Matching powers in a factorization for a particle on the 3-sphere

(a) A particle on the unit 3-sphere has H = −∇² + V with V = 3 cos θ − (5/2) cos²θ + (3/2) cos³θ − (1/4) cos⁴θ (ħ²/2m = 1), where θ is the angle from a pole. E₀ is its lowest energy. Choose the factorization so as to cancel as much of V as possible. Does it give E₀ exactly?
(b) As in (a), with V = −5 cos²θ + (9/2) cos³θ − (9/4) cos⁴θ.

Bounds are rounded outwards (lower ones down, upper ones up). Gaps and percentages come from the rounded numbers as printed.

(a) The ground state has no node, so work among functions of θ alone. Here ∇²ψ = ψ″ + 2ψ′ cot θ, with weight sin²θ. With c = cos θ ∈ [−1, 1], V = −c⁴/4 + 3c³/2 − 5c²/2 + 3c.

For real W(θ), integrating ‖ψ′ + Wψ‖² by parts gives H = A†A + U, with A = d/dθ + W and U = V + div W − W², where div W = W′ + 2W cot θ. As A†A ≥ 0, E₀ ≥ inf U, and a number lies under U if the difference can be written with no negative term. Take W = (ac + b) sin θ, and cancel the coefficients in U of
  c⁴: a² − 1/4 = 0, take a = 1/2
  c³: 2ab + 3/2 = b + 3/2 = 0, so b = −3/2

With W = (c/2 − 3/2) sin θ,
  div W = 2c² − 9c/2 − 1/2 and W² = −c⁴/4 + 3c³/2 − 2c² − 3c/2 + 9/4
  U = 3c²/2 − 11/4
  U + 11/4 = 3c²/2 ≥ 0
so E₀ ≥ −11/4 = −2.75, though not with equality, as U isn't constant.

It pays to cancel less. For W = (12c/25 − 31/25) sin θ,
  div W = 48c²/25 − 93c/25 − 12/25 and W² = −144c⁴/625 + 744c³/625 − 817c²/625 − 744c/625 + 961/625
  U = −49c⁴/2500 + 387c³/1250 + 909c²/1250 + 294c/625 − 1261/625
  U + 264/125 = (c + 1/2)²[(c + 1)(218/625 − 49c/2500) + 1359/430000] + (1369/26875)(c + 105/296)² ≥ 0
so E₀ ≥ −264/125 = −2.112.

Upper bound. The mean energy of any trial state is at least E₀. Take ψ = 1 − c, so that ψ′ = sin θ. Averaging over the normalized measure, ⟨cⁿ⁺²⟩/⟨cⁿ⟩ = (n + 1)/(n + 4) and odd moments vanish, so ⟨c²⟩ = 1/4, ⟨c⁴⟩ = 1/8 and ⟨c⁶⟩ = 5/64. Then
  norm = ⟨c² − 2c + 1⟩ = 1/4 + 1 = 5/4
  kinetic = ⟨−c² + 1⟩ = −1/4 + 1 = 3/4
  potential = ⟨−c⁶/4 + 2c⁵ − 23c⁴/4 + 19c³/2 − 17c²/2 + 3c⟩ = −5/256 − 23/32 − 17/8 = −733/256
and E₀ ≤ (3/4 − 733/256)/(5/4) = −541/320 < −1.690.

A more flexible state does better. Take ψ = 1 − 3c/2 + c², so that ψ′ = (3/2 − 2c) sin θ. With ⟨c⁸⟩ = 7/128 as well,
  norm = ⟨c⁴ − 3c³ + 17c²/4 − 3c + 1⟩ = 1/8 + 17/16 + 1 = 35/16
  kinetic = ⟨−4c⁴ + 6c³ + 7c²/4 − 6c + 9/4⟩ = −1/2 + 7/16 + 9/4 = 35/16
  potential = ⟨−c⁸/4 + 9c⁷/4 − 129c⁶/16 + 141c⁵/8 − 195c⁴/8 + 87c³/4 − 23c²/2 + 3c⟩ = −7/512 − 645/1024 − 195/64 − 23/8 = −6723/1024
and E₀ ≤ (35/16 − 6723/1024)/(35/16) = −4483/2240 < −2.001.

So −2.112 ≤ E₀ ≤ −2.001, a gap of 2.1% of the zero-point energy (5.18). Numerically (uncertified) E₀ ≈ −2.0681. On the same scale the lower bounds −2.750 and −2.112 miss it by 13% and 0.85%, and the upper bounds −1.690 and −2.001 by 7.3% and 1.3%.

(b) With c = cos θ ∈ [−1, 1], V = −9c⁴/4 + 9c³/2 − 5c².

Take W = (ac + b) sin θ, and cancel the coefficients in U of
  c⁴: a² − 9/4 = 0, take a = 3/2
  c³: 2ab + 9/2 = 3b + 9/2 = 0, so b = −3/2

With W = (3c/2 − 3/2) sin θ,
  div W = 6c² − 9c/2 − 3/2 and W² = −9c⁴/4 + 9c³/2 − 9c/2 + 9/4
  U = c² − 15/4
  U + 15/4 = c² ≥ 0
so E₀ ≥ −15/4 = −3.75, though not with equality, as U isn't constant.

It pays to cancel less. For W = (8c/5 − 5/4) sin θ,
  div W = 32c²/5 − 15c/4 − 8/5 and W² = −64c⁴/25 + 4c³ + 399c²/400 − 4c + 25/16
  U = 31c⁴/100 + c³/2 + 161c²/400 + c/4 − 253/80
  U + 13/4 = 31c⁴/100 + c³/2 + 161c²/400 + c/4 + 7/80 = (5/28)(c + 7/10)² + (31/100)c²(c + 25/31)² + 1937c²/86800 ≥ 0
so E₀ ≥ −13/4 = −3.25.

Upper bound. Take ψ = 1 − c, so that ψ′ = sin θ. Averaging over the normalized measure, ⟨cⁿ⁺²⟩/⟨cⁿ⟩ = (n + 1)/(n + 4) and odd moments vanish, so ⟨c²⟩ = 1/4, ⟨c⁴⟩ = 1/8 and ⟨c⁶⟩ = 5/64. Then
  norm = ⟨c² − 2c + 1⟩ = 1/4 + 1 = 5/4
  kinetic = ⟨−c² + 1⟩ = −1/4 + 1 = 3/4
  potential = ⟨−9c⁶/4 + 9c⁵ − 65c⁴/4 + 29c³/2 − 5c²⟩ = −45/256 − 65/32 − 5/4 = −885/256
and E₀ ≤ (3/4 − 885/256)/(5/4) = −693/320 < −2.16.

A more flexible state does better. Take ψ = 1 − 2c + 2c², so that ψ′ = (2 − 4c) sin θ. With ⟨c⁸⟩ = 7/128 as well,
  norm = ⟨4c⁴ − 8c³ + 8c² − 4c + 1⟩ = 1/2 + 2 + 1 = 7/2
  kinetic = ⟨−16c⁴ + 16c³ + 12c² − 16c + 4⟩ = −2 + 3 + 4 = 5
  potential = ⟨−9c⁸ + 36c⁷ − 74c⁶ + 85c⁵ − 241c⁴/4 + 49c³/2 − 5c²⟩ = −63/128 − 185/32 − 241/32 − 5/4 = −1927/128
and E₀ ≤ (5 − 1927/128)/(7/2) = −1287/448 < −2.87.

So −3.25 ≤ E₀ ≤ −2.87, a gap of 4.4% of the zero-point energy (8.54). Numerically (uncertified) E₀ ≈ −3.208. On the same scale the lower bounds −3.75 and −3.25 miss it by 6.3% and 0.49%, and the upper bounds −2.16 and −2.87 by 12% and 4.0%.